Is there a gap in a four-state chain with the moves 02 ↔ 11 ↔ 20 and 03 ↔ 21 ↔ 30?

Each site of an infinite chain has the states |0⟩, |1⟩, |2⟩, |3⟩, and H = Σhᵢ, where hᵢ acts on 2 consecutive sites as P₁ + P₂, with orthogonal projectors on
P₁: 3|02⟩ − 2|11⟩ + |20⟩
P₂: 2|03⟩ − |21⟩ − |30⟩
Bound Δ, the infimum of the positive spectrum over all finite defects and domain walls between zero-energy states.

All bounds are rounded outwards (lower ones down, upper ones up). The percentage width comes from the printed bounds, as does the percentage after “at least”, which is rounded down.

The moves conserve the count N(1) + 2N(2) + 3N(3). Up to period 3, the repeating patterns on which no term acts are 0, 2, 3, 01, 13, 23, 001, 123, 133, 223 and 233.

Upper bounds. H maps a finite defect in such patterns only to other shapes and positions of it, and any positive level among these is at least Δ (z is the Bloch phase per step, tried at ±1). A search of hundreds of defects for low levels gave these examples:
- …000 2 000… and …000 11 000… form a closed class, which travels in steps of 1. On it 14H = [[10+3z+3z⁻¹,−6−2z⁻¹], [−6−2z,4]]. At z = −1 there is 1 zero mode, and the next level is 4/7.
- …333 0 333… and …333 21 333… form a closed class, which travels in steps of 1. On it 6H = [[5−2z−2z⁻¹,1−2z⁻¹], [1−2z,1]]. At z = 1 there is 1 zero mode, and the next level is 1/3.
- …000 3 000… reaches more than 1000 shapes. Keeping 3, 10, 40, 200, 1000 of them, always adding the narrowest neighbour (widths up to 3, 4, 12, 52, 252), and minimizing ⟨H²⟩/⟨H⟩, which ignores zero modes, gives Δ ≤ 0.184, 0.1717, 0.1716, 0.1716, 0.1716, the last at z = 1.

On 3 sites, h₁+h₂ splits the strings on which it acts into connected classes. Those with the lowest nonzero levels are:
the 9 strings connected to 003: characteristic polynomial x⁵(1764x⁴ − 7056x³ + 10055x² − 5998x + 1251), eigenvalues 0 (×5), 0.484, 0.815, 1.18, 1.52
022 031 112 202 211 220 301: [[27,0,−18,9,0,0,0], [0,28,0,0,−14,0,−14], [−18,0,12,−6,0,0,0], [9,0,−6,30,−18,9,0], [0,−14,0,−18,19,−6,7], [0,0,0,9,−6,3,0], [0,−14,0,0,7,0,7]]/42, characteristic polynomial x⁴(x − 1)(588x² − 1176x + 533), eigenvalues 0 (×4), (42 − √165)/42, 1, (42 + √165)/42
023 113 203 221 230: [[27,−18,9,0,0], [−18,12,−6,0,0], [9,−6,31,−14,−14], [0,0,−14,7,7], [0,0,−14,7,7]]/42, characteristic polynomial x³(21x² − 42x + 20), eigenvalues 0 (×3), (21 − √21)/21, (21 + √21)/21
032 212 302 311 320: [[28,−14,−14,0,0], [−14,7,7,0,0], [−14,7,34,−18,9], [0,0,−18,12,−6], [0,0,9,−6,3]]/42, characteristic polynomial x³(28x² − 56x + 25), eigenvalues 0 (×3), (14 − √21)/14, (14 + √21)/14
033 213 303 321 330: [[4,−2,−2,0,0], [−2,1,1,0,0], [−2,1,5,−2,−2], [0,0,−2,1,1], [0,0,−2,1,1]]/6, eigenvalues 0 (×3), 2/3, 4/3

A short certificate, checked exactly, is M = 0.6{h₁,h₂} + 0.4{h₂,h₃} + {h₁,h₃} + ΣᵢΣ_P aᵢ(P) Pᵢ ≥ 0, where h = ΣP:
projector | a₁, a₂, a₃ | 1 − Σa
P₁ | 0.36, 0.4, 0.12 | 0.12
P₂ | 0.2, 0.46, 0.22 | 0.12
The anticommutators have total weight 1 at each distance up to 2, as in H², and farther terms commute and have products ≥ 0. So the translates of M add up to at most H² − 0.12H, and Δ ≥ 0.12.

Lower bounds. Let εₘ be the least nonzero level of m consecutive terms with open ends. Terms more than 1 apart commute, so their products are ≥ 0, and ‖h‖ ≤ 1. Squaring the block and adding its translates, as Knabe did, then gives Δ ≥ (mεₘ − 1)/(m − 1). Gosset and Mozgunov's weights j(m + 1 − j) on the terms give (25/21)(ε₄ − 1/5) at m = 4. More flexibly, a semidefinite program makes Σᵢⱼhᵢhⱼ/(m − |i − j|) − γΣhᵢ/m + Y⊗1 − 1⊗Y ≥ 0 on the block, where Y acts on the excited states of m − 1 terms, within each class of strings that they connect. Over all translates Y cancels and only distant products are missing, so H² ≥ γH and Δ ≥ γ.
m | largest matrix | εₘ ≥ | in the class of | Knabe | Gosset–Mozgunov | unknowns in Y | γ | seconds
2 | 9 | 0.4844 | 003 | none | none | 2 | 0.0491 | 0.03
3 | 35 | 0.3500 | 0003 | 1/40 | 5/72 | 29 | 0.143 | 0.08
4 | 140 | 0.2850 | 00003 | 7/150 | 0.101 | 494 | 0.1639 | 0.5

What mattered at m = 4. Each version of that inequality is limited by a worst block state (uncertified), whose products at distance 0, 1, … add up to about the best γ, in units of its energy. With Y = 0 it has 13, 37, 37, 13% of its energy on successive terms, whereas Y forces equal shares.
version | % of its energy in the leading parts of h | products by distance | γ
Y = 0 | P₂: 70, P₁: 30 | 1.0000, −0.9533, ≈0, ≈0 | 0.0467
no products beyond distance 1 | P₂: 74, P₁: 26 | 1.000, −0.836 | 0.1639
full | P₂: 74, P₁: 26 | 1.000, −0.836, ≈0, ≈0 | 0.1639

So 0.1639 ≤ Δ ≤ 0.1716, a width of 4.5% of the upper bound. The level ε₄ exceeds Δ by at least 66%.